When does a Dirac level dive? Critical couplings of the softened Coulomb field 1/(1 + √(r² + 1)) in two dimensions

In the continuum in two dimensions (ħ = c = 1, unit mass), the radial Dirac equations are G′ + κG/r = (1 + E − V)F and F′ − κF/r = (1 − E + V)G. Here V = −ζf, with f = 1/(1 + √(r² + 1)). For κ = −1/2, 1/2 and −3/2, bound the ζ at which the lowest level reaches the lower continuum, E = −1. Errors are relative to that ζ.

Bounds are rounded outwards (lower ones down, upper ones up). Errors come from the printed numbers.

At E = −1, eliminating F leaves the form ∫[(G′ + κG/r)²/(ζf) + (2 − ζf)G²] dr, which is positive until the level dives. Completing the square with any y(r) gives ζ ≥ inf L, where L = (2 + y′ − 2κy/r)/((1 + y²)f). Setting the form to zero for a trial G, with averages in G², gives ζ ≤ (1 + √(1 + PK))/P, with P = ⟨f⟩ and K = ⟨(G′/G + κ/r)²/f⟩. From a simple start, and with coefficients from convex optimization, each step adds the term that does best and can be rounded and proved in interval arithmetic, with near ties going to the shorter formula. A few of the others, picked by rank, are compared with it, using unrounded and uncertified optima. The tables give L at a few radii, the lower bound's error, and the time to round and prove it. Errors are measured from the middle of a validated node count's interval.

Take κ = −1/2.
1. With y = 0.3, L = (2 + 0.3/r)/(1.09f) ≥ 4.94, tightest at r ≈ 0.69.
2. Adding r/(5 + r) removes 97% of the error. That gain would be 99% as large with ln(1 + 0.5r) and 39% with r e^(−5r). The constant drops out. With y = 2.4r/(5 + r), y′ + y/r = 2.4(10 + r)/(5 + r)² and L ≥ 5.688, tightest at r ≈ 1.1.
3. Adding r/(0.25 + r²) removes 94% of the error. That gain would be 94% as large with r e^(−2r) and 8.3% with r/√(4 + r²). With y = 2.4073r/(5 + r) − 0.00978r/(0.25 + r²), y′ + y/r = 2.4073(10 + r)/(5 + r)² − 0.07824/(1 + 4r²)² and L ≥ 5.7125, tightest at r ≈ 0.27, 0.93 and 2.1.
A node count gives 5.71412 < ζ < 5.71413.
step | L(0.1) | L(0.41) | L(0.89) | L(1.6) | L(3) | error | time
1 | 9.20 | 5.21 | 5.01 | 5.79 | 8.02 | 14% | 10 ms
2 | 5.866 | 5.748 | 5.691 | 5.692 | 5.720 | 0.46% | 40 ms
3 | 5.7284 | 5.7143 | 5.7126 | 5.7135 | 5.7260 | 0.028% | 0.1 s
G = √r e^(−0.9r) has P ≈ 0.405955 and K = ⟨0.9²/f⟩ ≈ 2.08323, so ζ ≤ 5.810 (1.7%). G = √r e^(−0.4r²) has P ≈ 0.415699 and K = ⟨(0.8r)²/f⟩ ≈ 2.25427, so ζ ≤ 5.754 (0.70%).

Take κ = 1/2.
1. With y = −0.3, L = (2 + 0.3/r)/(1.09f) ≥ 4.94, tightest at r ≈ 0.69.
2. Adding 1/√r removes 95% of the error. That gain would be 95% as large with r/(0.5 + r). With y = 1.3 − 1.595/√r, y′ − y/r = −1.3/r + 2.3925/r^(3/2) and L ≥ 6.82, tightest at r ≈ 0.47 and 1.5.
3. Adding r/(4 + r²) removes 55% of the error. That gain would be 94% as large with r e^(−0.5r). With y = 1.94 − 1.95/√r − 1.38r/(4 + r²), y′ − y/r = −1.94/r + 2.925/r^(3/2) + 2.76r²/(4 + r²)² and L ≥ 6.88, tightest at r ≈ 0.32 and 1.3.
A node count gives 6.92917 < ζ < 6.92918.
step | L(0.2) | L(0.59) | L(1.2) | L(2) | L(3) | error | time
1 | 6.49 | 4.97 | 5.29 | 6.38 | 8.02 | 29% | 9 ms
2 | 7.32 | 6.84 | 6.84 | 6.90 | 7.38 | 1.6% | 80 ms
3 | 7.022 | 6.969 | 6.883 | 6.915 | 6.894 | 0.71% | 0.1 s
G = r^(3/2) e^(−1.3r) has P ≈ 0.362358 and K = ⟨(2/r − 1.3)²/f⟩ ≈ 3.69397, so ζ ≤ 6.980 (0.73%). G = r² e^(−1.7r) has P ≈ 0.367074 and K = ⟨(2.5/r − 1.7)²/f⟩ ≈ 3.78028, so ζ ≤ 6.9338 (0.067%).

Take κ = −3/2.
1. With y = 0.5, L = (2 + 1.5/r)/(1.25f) ≥ 6.65, tightest at r ≈ 1.2.
2. Adding r/(5 + r) removes 99% of the error. That gain would be 99% as large with ln(1 + 0.5r). The constant drops out. With y = 2.28r/(5 + r), y′ + 3y/r = 2.28(20 + 3r)/(5 + r)² and L ≥ 7.2902, tightest at r ≈ 1.2 and 2.6.
3. Adding r/(0.25 + r²) removes 33% of the error. That gain would be 94% as large with r e^(−2r). With y = 2.285r/(5 + r) − 0.005r/(0.25 + r²), y′ + 3y/r = 2.285(20 + 3r)/(5 + r)² − 0.08(1 + 2r²)/(1 + 4r²)² and L ≥ 7.293, tightest at r ≈ 0.91 and 2.8.
A node count gives 7.29880 < ζ < 7.29881.
step | L(0.4) | L(0.82) | L(1.4) | L(2.1) | L(3) | error | time
1 | 9.55 | 7.03 | 6.68 | 7.22 | 8.32 | 8.9% | 6 ms
2 | 7.3863 | 7.3000 | 7.2918 | 7.2920 | 7.2932 | 0.12% | 30 ms
3 | 7.3251 | 7.2941 | 7.2993 | 7.2980 | 7.2942 | 0.080% | 60 ms
G = r^(3/2) e^(−1.3r) has P ≈ 0.362358 and K = ⟨1.3²/f⟩ ≈ 4.86829, so ζ ≤ 7.348 (0.67%). G = r² e^(−1.7r) has P ≈ 0.367074 and K = ⟨(0.5/r − 1.7)²/f⟩ ≈ 4.97124, so ζ ≤ 7.3030 (0.057%).

The local and trial bounds alone prove that κ = −1/2 dives before κ = 1/2, and prove that κ = 1/2 dives before κ = −3/2.